Adding strictly correlated electrons to 9 sites of a simple cubic lattice

A finite lattice model has any number of electrons, at most one per site. The sites are A (1,0,0), B (1,1,0), C (1,0,1), D (1,1,1), E (1,0,2), F (2,0,3), G (0,1,3), H (1,1,3), J (2,1,3). The Coulomb pair energy 36/r is rounded to w = 36, 25, 21, 18, 16, 15, 12, 11, 11 at squared distances r² = 1, 2, 3, 4, 5, 6, 9, 10, 11. For 0 ≤ x ≤ 1 the mean occupations are ρ = A x, B 0.2, C 0.4, D 0.2, E 0.5, F 0.5, G 0.3, H 0.3, J x. A plan is a mixture of configurations (lists of occupied sites) with these means, and V(x) is the least mean repulsion of any plan.

The pair energies are
   B  C  D  E  F  G  H  J
A 36 36 25 18 11 11 11 11
B    25 36 16 11 11 12 11
C       36 36 16 15 16 15
D          25 15 16 18 16
E             25 21 25 21
F                16 25 36
G                   36 18
H                      36

Lower bounds. For a potential u on the sites, let c be the least of repulsion minus summed u over the 512 configurations. Averaging over a plan gives V(x) ≥ c + Σ u_i ρ_i(x), a line of slope u_A + u_J. Each u below is optimal at the stated x, and a configuration that attains c is in brackets.
1. At x = 0, u = (28, 27, 37, 36, 46, 36, 31, 36, 32) has c = 38 − 95 = −57 (AFG) and Σuρ = 88.5 + 60x, so V ≥ 31.5 + 60x.
2. At x = 1, u = (85, 74, 88, 77, 85, 83, 60, 83, 93) has c = 196 − 420 = −224 (ABEFJ) and Σuρ = 192.3 + 178x, so V ≥ −31.7 + 178x.
3. Lines 1 and 2 cross at x ≈ 0.54, where u = (54, 48, 72, 66, 71, 69, 50, 61, 70) has c = 116 − 261 = −145 (ADEJ) and Σuρ = 154.9 + 124x, so V ≥ 9.9 + 124x.
4. Lines 1 and 3 cross at x ≈ 0.34, where u = (49, 47, 63, 61, 62, 51, 43, 53, 49) has c = 94 − 204 = −110 (ADFG) and Σuρ = 132.1 + 98x, so V ≥ 22.1 + 98x.
5. Lines 2 and 3 cross at x ≈ 0.77, where u = (58, 48, 76, 66, 73, 71, 50, 72, 81) has c = 115 − 277 = −162 (ACFH) and Σuρ = 161.8 + 139x, so V ≥ −0.2 + 139x.
6. Lines 1 and 4 cross at x ≈ 0.25, where u = (36, 34, 48, 48, 50, 41, 32, 42, 38) has c = 51 − 125 = −74 (ADF) and Σuρ = 103.3 + 74x, so V ≥ 29.3 + 74x.
7. Lines 3 and 4 cross at x ≈ 0.47, where u = (50, 48, 64, 62, 67, 56, 50, 61, 57) has c = 94 − 218 = −124 (ADFG) and Σuρ = 142.4 + 107x, so V ≥ 18.4 + 107x.
8. Lines 3 and 5 cross at x ≈ 0.67, where u = (58, 48, 76, 66, 71, 69, 50, 61, 70) has c = 115 − 264 = −149 (ACFH) and Σuρ = 156.5 + 128x, so V ≥ 7.5 + 128x.
9. Lines 2 and 5 cross at x ≈ 0.81, where u = (84, 73, 87, 76, 84, 82, 60, 82, 92) has c = 113 − 333 = −220 (ABEJ) and Σuρ = 190.2 + 176x, so V ≥ −29.8 + 176x.
10. Lines 1 and 6 cross at x ≈ 0.16, where u = (29, 27, 41, 40, 50, 40, 31, 40, 36) has c = 54 − 119 = −65 (AEF) and Σuρ = 96.1 + 65x, so V ≥ 31.1 + 65x.
11. Lines 4 and 7 cross at x ≈ 0.41, where u = (49, 47, 63, 61, 66, 55, 50, 60, 56) has c = 94 − 215 = −121 (ADFG) and Σuρ = 140.3 + 105x, so V ≥ 19.3 + 105x.
12. Lines 1 and 10 cross at x = 0.08, where u = (29, 27, 38, 37, 47, 37, 31, 37, 33) has c = 54 − 113 = −59 (AEF) and Σuρ = 90.4 + 62x, so V ≥ 31.4 + 62x.

Upper bounds. At both ends, and wherever the highest line changes, a plan attains it:
x = 0: 0.3 CFG + 0.2 EH + 0.1 BE + 0.1 BEF + 0.1 CH + 0.1 DE + 0.1 DF costs 0.3·47 + 0.2·25 + 0.1·16 + 0.1·52 + 0.1·16 + 0.1·25 + 0.1·15 = 31.5.
Lines 1 and 12, x = 0.1/2 = 0.05: 0.25 CFG + 0.15 BEF + 0.15 CH + 0.15 DE + 0.15 EH + 0.05 AFG + 0.05 BEJ + 0.05 DF costs 0.25·47 + 0.15·52 + 0.15·16 + 0.15·25 + 0.15·25 + 0.05·38 + 0.05·48 + 0.05·15 = 34.5.
Lines 12 and 10, x = 0.3/3 = 0.1: 0.3 CFG + 0.1 AEH + 0.1 BEF + 0.1 BEJ + 0.1 CH + 0.1 DE + 0.1 DF + 0.1 EH costs 0.3·47 + 0.1·54 + 0.1·52 + 0.1·48 + 0.1·16 + 0.1·25 + 0.1·15 + 0.1·25 = 37.6.
Lines 10 and 6, x = 1.8/9 = 0.2: 0.3 CFG + 0.2 AEH + 0.2 BEJ + 0.1 CH + 0.1 DEF + 0.1 DF costs 0.3·47 + 0.2·54 + 0.2·48 + 0.1·16 + 0.1·65 + 0.1·15 = 44.1.
Lines 6 and 4, x = 7.2/24 = 0.3: 0.3 CFG + 0.2 AEH + 0.2 BEJ + 0.1 ADF + 0.1 CFH + 0.1 DEJ costs 0.3·47 + 0.2·54 + 0.2·48 + 0.1·51 + 0.1·57 + 0.1·62 = 51.5.
Lines 4 and 11, x = 2.8/7 = 0.4: 0.2 AEJ + 0.2 CFH + 0.1 ADFG + 0.1 AEH + 0.1 BCFG + 0.1 BEJ + 0.1 CFG + 0.1 DEJ costs 0.2·50 + 0.2·57 + 0.1·94 + 0.1·54 + 0.1·94 + 0.1·48 + 0.1·47 + 0.1·62 = 61.3.
Lines 11 and 7, x = 0.9/2 = 0.45: 0.25 AEJ + 0.25 CFH + 0.15 BCFG + 0.1 ADFG + 0.1 DEJ + 0.05 AEGJ + 0.05 AEH + 0.05 BEJ costs 0.25·50 + 0.25·57 + 0.15·94 + 0.1·94 + 0.1·62 + 0.05·100 + 0.05·54 + 0.05·48 = 66.55.
Lines 7 and 3, x = 8.5/17 = 0.5: 0.3 AEJ + 0.2 BCFG + 0.2 CFH + 0.1 ADFH + 0.1 AEGJ + 0.1 DEJ costs 0.3·50 + 0.2·94 + 0.2·57 + 0.1·105 + 0.1·100 + 0.1·62 = 71.9.
Lines 3 and 8, x = 2.4/4 = 0.6: 0.2 AEGJ + 0.2 AEJ + 0.2 CFH + 0.1 ADEJ + 0.1 ADFH + 0.1 BCFG + 0.1 BCFJ costs 0.2·100 + 0.2·50 + 0.2·57 + 0.1·116 + 0.1·105 + 0.1·94 + 0.1·114 = 84.3.
Lines 8 and 5, x = 7.7/11 = 0.7: 0.3 AEGJ + 0.2 BCFJ + 0.1 ACFH + 0.1 ADEJ + 0.1 ADFH + 0.1 AEJ + 0.1 CFH costs 0.3·100 + 0.2·114 + 0.1·115 + 0.1·116 + 0.1·105 + 0.1·50 + 0.1·57 = 97.1.
Lines 5 and 9, x = 29.6/37 = 0.8: 0.3 AEGJ + 0.2 ACFH + 0.2 BCFJ + 0.1 ADEJ + 0.1 ADFJ + 0.1 AEHJ costs 0.3·100 + 0.2·115 + 0.2·114 + 0.1·116 + 0.1·114 + 0.1·122 = 111.
Lines 9 and 2, x = 1.9/2 = 0.95: 0.3 ACFGJ + 0.25 AEHJ + 0.15 ABEJ + 0.1 ADEJ + 0.1 ADFJ + 0.05 ACFH + 0.05 BCFJ costs 0.3·185 + 0.25·122 + 0.15·113 + 0.1·116 + 0.1·114 + 0.05·115 + 0.05·114 = 137.4.
x = 1: 0.3 ACFGJ + 0.2 AEHJ + 0.1 ABEFJ + 0.1 ABEJ + 0.1 ACHJ + 0.1 ADEJ + 0.1 ADFJ costs 0.3·185 + 0.2·122 + 0.1·196 + 0.1·113 + 0.1·125 + 0.1·116 + 0.1·114 = 146.3.
Mixing neighbouring plans attains it in between, so V is exact throughout. Its greatest sag below its end-to-end chord is 17, and relative to that the largest gap was 75% with 2 lines, 20% with 3, 8.6% with 4, 7.4% with 5, 3.1% with 6, 2.3% with 7 to 9, 0.46% with 10 and 0.35% with 11.

At a kink two potentials are optimal, so their difference stops a combination of counts n from fluctuating:
x | slope | in every optimal plan
0.05 | 60 → 62 | n(ACDEFHJ) = 2
0.1 | 62 → 65 | n(CDEFHJ) = 2
0.2 | 65 → 74 | 8n(D) + 7n(ABC) + 2n(HJ) + n(FG) = 9, and also n(FHJ) = 1
0.3 | 74 → 98 | 15n(C) + 13n(ABD) + 12n(E) + 11n(GHJ) + 10n(F) = 36, and also n(ABCDGHJ) = 2
0.4 | 98 → 105 | 7n(GHJ) + 4n(EF) = 11
0.45 | 105 → 107 | n(ABCDEFHJ) = 3
0.5 | 107 → 124 | 13n(FJ) + 8n(C) + 4n(ADE) = 21, and also n(FJ) = 1
0.6 | 124 → 128 | n(AC) = 1
0.7 | 128 → 139 | 11n(HJ) + 2n(EF) = 13
0.8 | 139 → 176 | 26n(A) + 25n(B) + 11n(CEFJ) + 10n(DGH) = 58, and also n(AB) = 1
0.95 | 176 → 178 | n(ABCDEFHJ) = 4
For any bias b between 139 and 176, V(x) − bx is least at x = 0.8. Of the slope's overall rise of 118, the kinks where the total number is sharp carry 24 at x = 0.3 (three electrons) and 37 at x = 0.8 (four electrons).